Closed-form bounds for a C₁₄H₁₄ hydrocarbon with one hexagon in the Hubbard model

The molecule is C₁₄H₁₄, with the SMILES C=CC=C1C=C(C=C)C(=C)C(=C)C1=C. Its 14 carbons, numbered in that order, have one π orbital each, and the 14 bonds are 1–2–…–8, 9–10, 11–12, 13–14, 4–13, 6–9, 9–11 and 11–13. The Hamiltonian is H = −t Σ hᵢⱼ + U Σ nᵢ↑nᵢ↓, where hᵢⱼ = Σσ (c†ᵢσ cⱼσ + h.c.) hops along a bond. Here t = 1 and U = 6, so energies are in units of t.

We bracket E₀, the lowest energy of this finite lattice model with 14 π electrons, from the bond graph and its spectrum. Working figures are rounded, while bounds come from interval arithmetic.

Bounds are rounded outwards (lower ones down, upper ones up), and working figures to the nearest. Gaps and percentages come from the printed bounds.

The graph is bipartite, with the seven atoms 1, 3, 5, 7, 9, 12 and 13 on one sublattice and seven on the other, so by Lieb's theorem the ground state has spin 0. Its adjacency matrix A has no zero eigenvalues, and the eigenvalues are ±x, where y = x² solves y⁷ − 14y⁶ + 72y⁵ − 173y⁴ + 201y³ − 105y² + 20y − 1 = 0. So x = 2.3930, 1.7739, 1.5938, 1.2102, 0.8961, 0.4927 and 0.2766. Dropping the repulsion gives E₀ ≥ −2Σx ≥ −17.273.

Langer and Mattis's bound splits H − 21 by spin, into two copies of Tσ + 1.5Σsᵢ(nᵢσ − ½), where Tσ is one spin's hopping and sᵢ = 2nᵢ,−σ − 1 = ±1 is conserved. With s the diagonal matrix of those signs, each is at least −½tr√(A² + 2.25 − 1.5(As + sA)). Changing sign on one sublattice reverses only the last term, so by concavity it can be dropped:
E₀ ≥ 21 − tr√(A² + 2.25) ≈ 21 − 2(2.8243 + 2.3231 + 2.1887 + 1.9273 + 1.7473 + 1.5788 + 1.5253) = −7.2296, and the certified bound is E₀ ≥ −7.230.

Counting closed walks avoids the eigenvalues. From tr A² = 28, Jensen's inequality gives E₀ ≥ 21 − 14√(2 + 2.25) ≥ −7.862. The graph has 14 bonds, 19 two-bond paths, 25 three-bond paths, five three-armed stars and one 6-cycle, so tr A⁴ = 2×14 + 4×19 = 104 and tr A⁶ = 2×14 + 12×19 + 6×25 + 12×5 + 12×1 = 478. The Gauss rule with these moments of y = x² has nodes at the roots of 56y² − 315y + 214, 0.7904 and 4.8346, with weights 9.8127 and 4.1873. It can only overestimate √(y + 2.25), whose fourth derivative is negative, so E₀ ≥ −7.256, which recovers 96% of the 0.632 that Jensen lost.

For upper bounds, let the two spins fill the negative levels of −A with opposite staggered potentials ±Δ. At Δ = 2.7, with ω = √(x² + Δ²), each eigenvalue ±x contributes −x²/ω to the hopping energy and Δ/ω to the total staggered moment.

x | eigenvalues | ω | x²/ω | Δ/ω
2.3930 | 2 | 3.6078 | 1.5872 | 0.7484
1.7739 | 2 | 3.2306 | 0.9740 | 0.8358
1.5938 | 2 | 3.1353 | 0.8102 | 0.8612
1.2102 | 2 | 2.9588 | 0.4950 | 0.9125
0.8961 | 2 | 2.8448 | 0.2823 | 0.9491
0.4927 | 2 | 2.7446 | 0.0884 | 0.9837
0.2766 | 2 | 2.7141 | 0.0282 | 0.9948

The hopping energy is −8.5306, and the moment per atom is m = 0.89793. Each atom's double occupancy is (1 − mᵢ²)/4, and uneven moments only lower the total, so this spin-density wave's repulsion is at most 21(1 − m²) ≈ 4.0682, and E₀ ≤ −4.462. A self-consistent unrestricted determinant reaches −4.496, with |n↑ − n↓| = 0.95 (10, 12, 14), 0.94 (1, 8), 0.89 (2, 3, 5, 7) and 0.84 (4, 6, 9, 11, 13) on the atoms in brackets.

A product of singlets puts the two-electron ground state on 1–2, 3–4, 5–6, 7–8, 9–10, 11–12 and 13–14 (3 − √13 = −0.60555 each). The other seven bonds average to zero, so E₀ ≤ −4.238.

With the unrestricted determinant, −7.230 ≤ E₀ ≤ −4.496, a gap of 61% of that state's binding energy from separate atoms. Redoing the closed-form constructions at other U, with Δ retuned (to 0, the free determinant, for U ≤ 1), gives:

U | E₀ ≥ | ≤ spin-density wave | ≤ product of singlets | gap to the best of these
0.5 | −15.663 | −15.522 | −12.358 | 0.91%
1 | −14.305 | −13.772 | −10.930 | 3.9%
2 | −12.134 | −10.409 | −8.652 | 17%
4 | −9.153 | −6.368 | −5.798 | 44%
8 | −5.915 | −3.410 | −3.304 | 73%
16 | −3.322 | −1.738 | −1.723 | 91%